Excited levels of a Coulomb-plus-two-thirds-power potential for charmonium, bounded by tangent power laws

In the continuum in three dimensions, H = −0.625∇² + V(r), in GeV and GeV⁻¹, for two quarks of mass 1.6, with V(r) = −0.4/r + 0.4r^(2/3). A level (n,ℓ) has n radial nodes and angular momentum ℓ. Bound (0,5), (1,4), (2,2), (3,1), (2,3), (4,0), (3,4), (6,0) and (0,20), with errors relative to each level's kinetic energy.

Bounds are rounded outwards (lower ones down, upper ones up). Errors and gaps come from the printed numbers.

Here V′ = 0.4/r² + 4/(15r^(1/3)) is positive, and V″ = −4(9/r³ + 1/r^(4/3))/45. If V is a convex function of h(r), each tangent c + a h lies below V and bounds every level from below, by min–max. Concavity gives upper bounds. Any contact radius t is valid. The tables round the best t, and give the tangent's a and c, the level in the potential a h, and the bound that results. Errors are measured from the middle of the node count's intervals, in the last table.

For h = −1/r, rV″ + 2V′ = 4/(9r^(1/3)) is positive, so V is convex in h. Then a = 0.4 + 4t^(5/3)/15 and c = 2t^(2/3)/3. The Coulomb levels give E ≥ c − 0.4a²/N², with N = n + ℓ + 1. This is best where t³V′ = 0.4t + 4t^(8/3)/15 equals 1.25N².
level | N | t | a | c | level of a h | lower | error
(0,5) | 6 | 6.7 | 6.750 | 2.3693 | −0.5062 | 1.863 | 9.8%
(1,4) | 6 | 6.7 | 6.750 | 2.3693 | −0.5062 | 1.863 | 28%
(2,2) | 5 | 5.8 | 5.3929 | 2.1521 | −0.4653 | 1.686 | 51%
(3,1) | 5 | 5.8 | 5.3929 | 2.1521 | −0.4653 | 1.686 | 67%
(2,3) | 6 | 6.7 | 6.750 | 2.3693 | −0.5062 | 1.863 | 44%
(4,0) | 5 | 5.8 | 5.3929 | 2.1521 | −0.4653 | 1.686 | 81%
(3,4) | 8 | 8.4 | 9.6562 | 2.7548 | −0.5828 | 2.172 | 47%
(6,0) | 7 | 7.5 | 8.063 | 2.5544 | −0.5307 | 2.023 | 85%
(0,20) | 21 | 17.4 | 31.5567 | 4.4765 | −0.9032 | 3.573 | 3.0%

For h = r², rV″ − V′ = −1.2/r² − 16/(45r^(1/3)) is negative, so V is concave in h. Then a = (3/t³ + 2/t^(4/3))/15 and c = 4t^(2/3)/15 − 0.6/t. The oscillator gives E ≤ c + M√(0.625a), with M = 4n + 2ℓ + 3. This is best where t³V′ = 0.4t + 4t^(8/3)/15 equals 0.3125M².
level | M | t | a | c | level of a h | upper | error
(0,5) | 13 | 7.1 | 0.0103295 | 0.9006 | 1.0445 | 1.946 | 6.3%
(1,4) | 15 | 7.9 | 0.0088799 | 0.9818 | 1.1175 | 2.100 | 16%
(2,2) | 15 | 7.9 | 0.0088799 | 0.9818 | 1.1175 | 2.100 | 26%
(3,1) | 17 | 8.8 | 0.0076323 | 1.0685 | 1.1741 | 2.243 | 31%
(2,3) | 17 | 8.8 | 0.0076323 | 1.0685 | 1.1741 | 2.243 | 23%
(4,0) | 19 | 9.5 | 0.0068601 | 1.1330 | 1.2441 | 2.378 | 35%
(3,4) | 23 | 11 | 0.0056005 | 1.2644 | 1.3608 | 2.626 | 23%
(6,0) | 27 | 12.5 | 0.0046985 | 1.3883 | 1.4631 | 2.852 | 34%
(0,20) | 43 | 17.7 | 0.0029266 | 1.7772 | 1.8390 | 3.617 | 1.8%

For h = r, V″ = −4(9/r³ + 1/r^(4/3))/45 is negative, so V is concave in h. Then a = 0.4/t² + 4/(15t^(1/3)) and c = 2t^(2/3)/15 − 0.8/t. By scaling, E ≤ c + 0.625ε(1.6a)^(2/3), where ε is a node-count bound for −∇² + r.
level | ε | t | a | c | level of a h | upper | error
(0,5) | 6.4931 | 7 | 0.14757 | 0.3736 | 1.5503 | 1.924 | 2.1%
(1,4) | 6.9993 | 7.6 | 0.14256 | 0.4101 | 1.6331 | 2.044 | 5.6%
(2,2) | 6.8689 | 7.5 | 0.14334 | 0.4042 | 1.6085 | 2.013 | 10%
(3,1) | 7.4057 | 8.2 | 0.138189 | 0.44462 | 1.69242 | 2.138 | 13%
(2,3) | 7.5047 | 8.3 | 0.137514 | 0.4502 | 1.7095 | 2.160 | 8.2%
(4,0) | 7.9442 | 8.8 | 0.13433 | 0.4774 | 1.7815 | 2.259 | 15%
(3,4) | 9.1684 | 10.4 | 0.12587 | 0.5584 | 1.9688 | 2.528 | 8.0%
(6,0) | 10.041 | 11.6 | 0.120774 | 0.6143 | 2.0976 | 2.712 | 14%
(0,20) | 14.553 | 17.7 | 0.103601 | 0.86037 | 2.74466 | 3.6051 | 0.52%

A validated node count gives the true levels. They are shown with the gap between the best bounds above, the uncertified kinetic energy and mean radius, and the local power 1 + rV″/V′ there:
level | E between | envelope gap | ⟨T⟩ | ⟨r⟩ | power
(0,5) | 1.9133 and 1.9134 | 12% | 0.516 | 7.01 | 0.57
(1,4) | 2.0136 and 2.0137 | 33% | 0.541 | 7.66 | 0.59
(2,2) | 1.9595 and 1.9596 | 61% | 0.535 | 7.49 | 0.58
(3,1) | 2.0660 and 2.0661 | 80% | 0.564 | 8.16 | 0.59
(2,3) | 2.1133 and 2.1134 | 52% | 0.567 | 8.31 | 0.60
(4,0) | 2.1673 and 2.1674 | 96% | 0.596 | 8.80 | 0.60
(3,4) | 2.4762 and 2.4763 | 55% | 0.650 | 10.5 | 0.62
(6,0) | 2.6157 and 2.6158 | 99% | 0.697 | 11.6 | 0.63
(0,20) | 3.60033 and 3.60034 | 3.5% | 0.914 | 17.7 | 0.65

Of the eight steps between these levels in order of energy, the envelopes prove (6,0) < (0,20). Convexity in −1/r itself (Baumgartner–Grosse–Martin) puts (1,4) above (0,5), (2,3) above (1,4), (3,1) above (2,2) and (4,0) above (3,1), in fact by 0.10, 0.10, 0.11 and 0.10. Concavity in r² puts (2,2) below (1,4) and (3,1) below (2,3), in fact by 0.054 and 0.047.